Low levels of a Coulomb-plus-logarithmic potential for bottomonium, bounded by tangent power laws

In the continuum in three dimensions, H = −0.2∇² + V(r), in GeV and GeV⁻¹, for two quarks of mass 5, with V(r) = −0.3/r + 0.6 ln r. A level (n,ℓ) has n radial nodes and angular momentum ℓ. Bound (0,0), (0,1), (1,0), (0,2), (0,3), (2,0), (2,1), (1,3) and (3,0), with errors relative to each level's kinetic energy.

Bounds are rounded outwards (lower ones down, upper ones up). Errors and gaps come from the printed numbers.

Here V′ = 0.3/r² + 0.6/r is positive, and V″ = −0.6(1 + r)/r³. If V is a convex function of h(r), each tangent c + a h lies below V and bounds every level from below, by min–max. Concavity gives upper bounds. Any contact radius t is valid. The tables round the best t, and give the tangent's a and c, the level in the potential a h, and the bound that results. Errors are measured from the middle of the node count's intervals, in the last table.

For h = −1/r, rV″ + 2V′ = 0.6/r is positive, so V is convex in h. Then a = 0.3 + 0.6t and c = 0.6(1 + ln(t)). The Coulomb levels give E ≥ c − 1.25a²/N², with N = n + ℓ + 1. This is best where t³V′ = 0.3t + 0.6t² equals 0.4N².
level | N | t | a | c | level of a h | lower | error
(0,0) | 1 | 0.6 | 0.6600 | 0.2935 | −0.5445 | −0.251 | 23%
(0,1) | 2 | 1.4 | 1.140 | 0.8019 | −0.4061 | 0.395 | 16%
(1,0) | 2 | 1.4 | 1.140 | 0.8019 | −0.4061 | 0.395 | 45%
(0,2) | 3 | 2.2 | 1.620 | 1.0731 | −0.3645 | 0.708 | 12%
(0,3) | 4 | 3 | 2.100 | 1.2592 | −0.3445 | 0.914 | 9.2%
(2,0) | 3 | 2.2 | 1.620 | 1.0731 | −0.3645 | 0.708 | 55%
(2,1) | 4 | 3 | 2.100 | 1.2592 | −0.3445 | 0.914 | 45%
(1,3) | 5 | 3.8 | 2.580 | 1.4010 | −0.3328 | 1.068 | 22%
(3,0) | 4 | 3 | 2.100 | 1.2592 | −0.3445 | 0.914 | 61%

For h = r², rV″ − V′ = −0.9/r² − 1.2/r is negative, so V is concave in h. Then a = 0.15(1 + 2t)/t³ and c = 0.15(−3/t − 2 + 4 ln(t)). The oscillator gives E ≤ c + M√(0.2a), with M = 4n + 2ℓ + 3. This is best where t³V′ = 0.3t + 0.6t² equals 0.1M².
level | M | t | a | c | level of a h | upper | error
(0,0) | 3 | 1 | 0.4500 | −0.7500 | 0.9000 | 0.150 | 50%
(0,1) | 5 | 1.81 | 0.11687 | −0.1926 | 0.7644 | 0.572 | 28%
(1,0) | 7 | 2.6 | 0.05291 | 0.1002 | 0.7201 | 0.821 | 59%
(0,2) | 7 | 2.6 | 0.05291 | 0.1002 | 0.7201 | 0.821 | 19%
(0,3) | 9 | 3.4 | 0.029768 | 0.3019 | 0.6944 | 0.997 | 15%
(2,0) | 11 | 4.2 | 0.01903 | 0.4539 | 0.6786 | 1.133 | 60%
(2,1) | 13 | 5.1 | 0.012665 | 0.5893 | 0.6543 | 1.244 | 50%
(1,3) | 13 | 5.1 | 0.012665 | 0.5893 | 0.6543 | 1.244 | 30%
(3,0) | 15 | 5.9 | 0.009349 | 0.6887 | 0.6486 | 1.338 | 60%

For h = ln r, rV″ + V′ = −0.3/r² is negative, so V is concave in h. Then a = 0.3/t + 0.6 and c = −0.3(1 + ln(t))/t. By scaling, E ≤ c + a[ε − ½ ln(5a)], where ε is a node-count bound for −∇² + ln r.
level | ε | t | a | c | level of a h | upper | error
(0,0) | 1.0444 | 0.78 | 0.9846 | −0.2891 | 0.2436 | −0.045 | 15%
(0,1) | 1.6412 | 1.57 | 0.7911 | −0.2773 | 0.7544 | 0.478 | 4.7%
(1,0) | 1.8475 | 1.99 | 0.7508 | −0.2545 | 0.8905 | 0.636 | 14%
(0,2) | 2.0134 | 2.4 | 0.72500 | −0.23443 | 0.99287 | 0.7585 | 2.2%
(0,3) | 2.2842 | 3.2 | 0.693750 | −0.20280 | 1.15322 | 0.9505 | 1.3%
(2,0) | 2.2897 | 3.2 | 0.69375 | −0.2028 | 1.1570 | 0.955 | 12%
(2,1) | 2.491 | 4 | 0.67500 | −0.1790 | 1.2709 | 1.092 | 6.2%
(1,3) | 2.5798 | 4.4 | 0.668182 | −0.16920 | 1.32078 | 1.1516 | 2.4%
(3,0) | 2.5958 | 4.5 | 0.66667 | −0.1669 | 1.3292 | 1.163 | 9.8%

A validated node count gives the true levels. They are shown with the gap between the best bounds above, the uncertified kinetic energy and mean radius, and the local power 1 + rV″/V′ there:
level | E between | envelope gap | ⟨T⟩ | ⟨r⟩ | power
(0,0) | −0.1251 and −0.1250 | 38% | 0.545 | 0.859 | −0.37
(0,1) | 0.4589 and 0.4590 | 20% | 0.406 | 1.69 | −0.23
(1,0) | 0.5799 and 0.5800 | 59% | 0.408 | 2.20 | −0.19
(0,2) | 0.75055 and 0.75056 | 14% | 0.367 | 2.51 | −0.17
(0,3) | 0.94607 and 0.94608 | 10% | 0.349 | 3.32 | −0.13
(2,0) | 0.9122 and 0.9123 | 67% | 0.370 | 3.60 | −0.12
(2,1) | 1.0703 and 1.0704 | 51% | 0.349 | 4.47 | −0.10
(1,3) | 1.14350 and 1.14351 | 25% | 0.339 | 4.73 | −0.10
(3,0) | 1.1285 and 1.1286 | 71% | 0.352 | 5.01 | −0.09

Of the eight steps between these levels in order of energy, the envelopes prove (0,0) < (0,1) and (1,0) < (0,2). Convexity in −1/r itself (Baumgartner–Grosse–Martin) puts (1,0) above (0,1) and (3,0) above (2,1), in fact by 0.12 and 0.058. Concavity in r² puts (1,0) below (0,2) and (2,1) below (1,3), in fact by 0.17 and 0.073.